The first heavy-hole miniband of a Ge/SiGe superlattice with three layers in 5.7 nm

At zero in-plane momentum, a heavy hole's envelope u(z) has H = −(d/dz) p (d/dz) + V, with p = (38.1/m) meV nm² for a relative mass m. These model layers repeat without end:

layer | material | d (nm) | V (meV) | m
1 | Si0.3Ge0.7 | 2 | 210 | 0.22
2 | Ge | 2.5 | 0 | 0.2
3 | Si0.15Ge0.85 | 1.2 | 100 | 0.21

Enclose miniband 1 for all Bloch vectors, in meV.

All bounds are rounded outwards (lower ones down, upper ones up). Widths, gaps and percentages come from the printed bounds.

A free (Neumann) cut lets u jump, so it can only lower the levels. A hard (Dirichlet) one forces u = 0, and can only raise them. Neither leaves any dependence on the Bloch vector. Cutting all three interfaces leaves boxes with levels V + p(jπ/d)², from j = 0 if free and j = 1 if hard. Here p ≈ 173.18, 190.5, 181.4 and pπ²/d² ≈ 427.3, 300.8, 1243. Rounded outwards, the free levels start 0, 100 and the hard ones 301, 638.

Each level is certified by a count. A layer's solution with end values u and w gives ⟨H − E⟩ = a(u² + w²) − 2buw, where q = √(|E − V|/p), a = pq cot qd and b = pq/sin qd (hyperbolic if E < V). Adding these forms gives an exact Schur complement, a cyclic matrix in which neighbouring interfaces couple by −b (the last by +b if u is antiperiodic). So the levels below E number Σ ⌊qd/π⌋, over layers with E > V, plus that matrix's negative pivots (Wittrick–Williams).

By Floquet theory the bottom of miniband 1 is the first periodic level. At E = 66.8, with p and q unrounded in the later columns:

layer | E − V | q | qd | a | b
1 | −143.2 | 0.9093 | 1.819 | 165.994 | 52.481
2 | 66.8 | 0.5922 | 1.480 | 10.225 | 113.269
3 | −33.2 | 0.4278 | 0.513 | 164.243 | 144.749

From the interface before layer 1, the diagonal is 330.237, 176.219, 174.468 and the corner entry −144.749. These rounded entries have pivots 330, 168, 0.41, of the same signs as the exact ones, so the count is 0 + 0 = 0 and the bottom is above 66.8.

The top of miniband 1 is the first antiperiodic level. At E = 84.6:

layer | E − V | q | qd | a | b
1 | −125.4 | 0.8509 | 1.702 | 157.50 | 55.59
2 | 84.6 | 0.6664 | 1.666 | −12.12 | 127.53
3 | −15.4 | 0.2913 | 0.350 | 157.30 | 148.15

From the interface before layer 1, the diagonal is 314.80, 145.38, 145.18 and the corner entry 148.15. These rounded entries have pivots 315, 136, −0.34, of the same signs as the exact ones, so the count is 0 + 1 = 1 and the top is below 84.6.

Bisecting on the same count gives the levels for each choice of cut:

cut at | bottom ≥ | top ≤ | excess over the last row's width | time
every interface | 0 | 301 | 1606% | –
middle of layer 1 only | 65.8 | 86.0 | 15% | 51 ms on average
middle of layer 2 only | 62 | 193 | 643% | –
middle of layer 3 only | 51.3 | 108.6 | 225% | –
no cut | 66.88 | 84.52 | – | 42 ms

The free cut in layer 1 loses about 1.1 at the bottom. Adding γu² just after it and subtracting γu² just before it changes nothing in the uncut crystal, but makes the bound 66.61 at γ = 19, 66.88 at γ = 39 and 65.48 at γ = 78 meV nm. These γ are chosen from the uncut crystal's edge state, as about half, once and twice its p(du/dz)/u ≈ 38.8 there.

With no cut, the bottom is also at most 66.89 and the top at least 84.51, so the width lies in [17.62, 17.64]. Miniband 2 starts in [200.23, 200.24], so the gap above lies in [115.71, 115.73].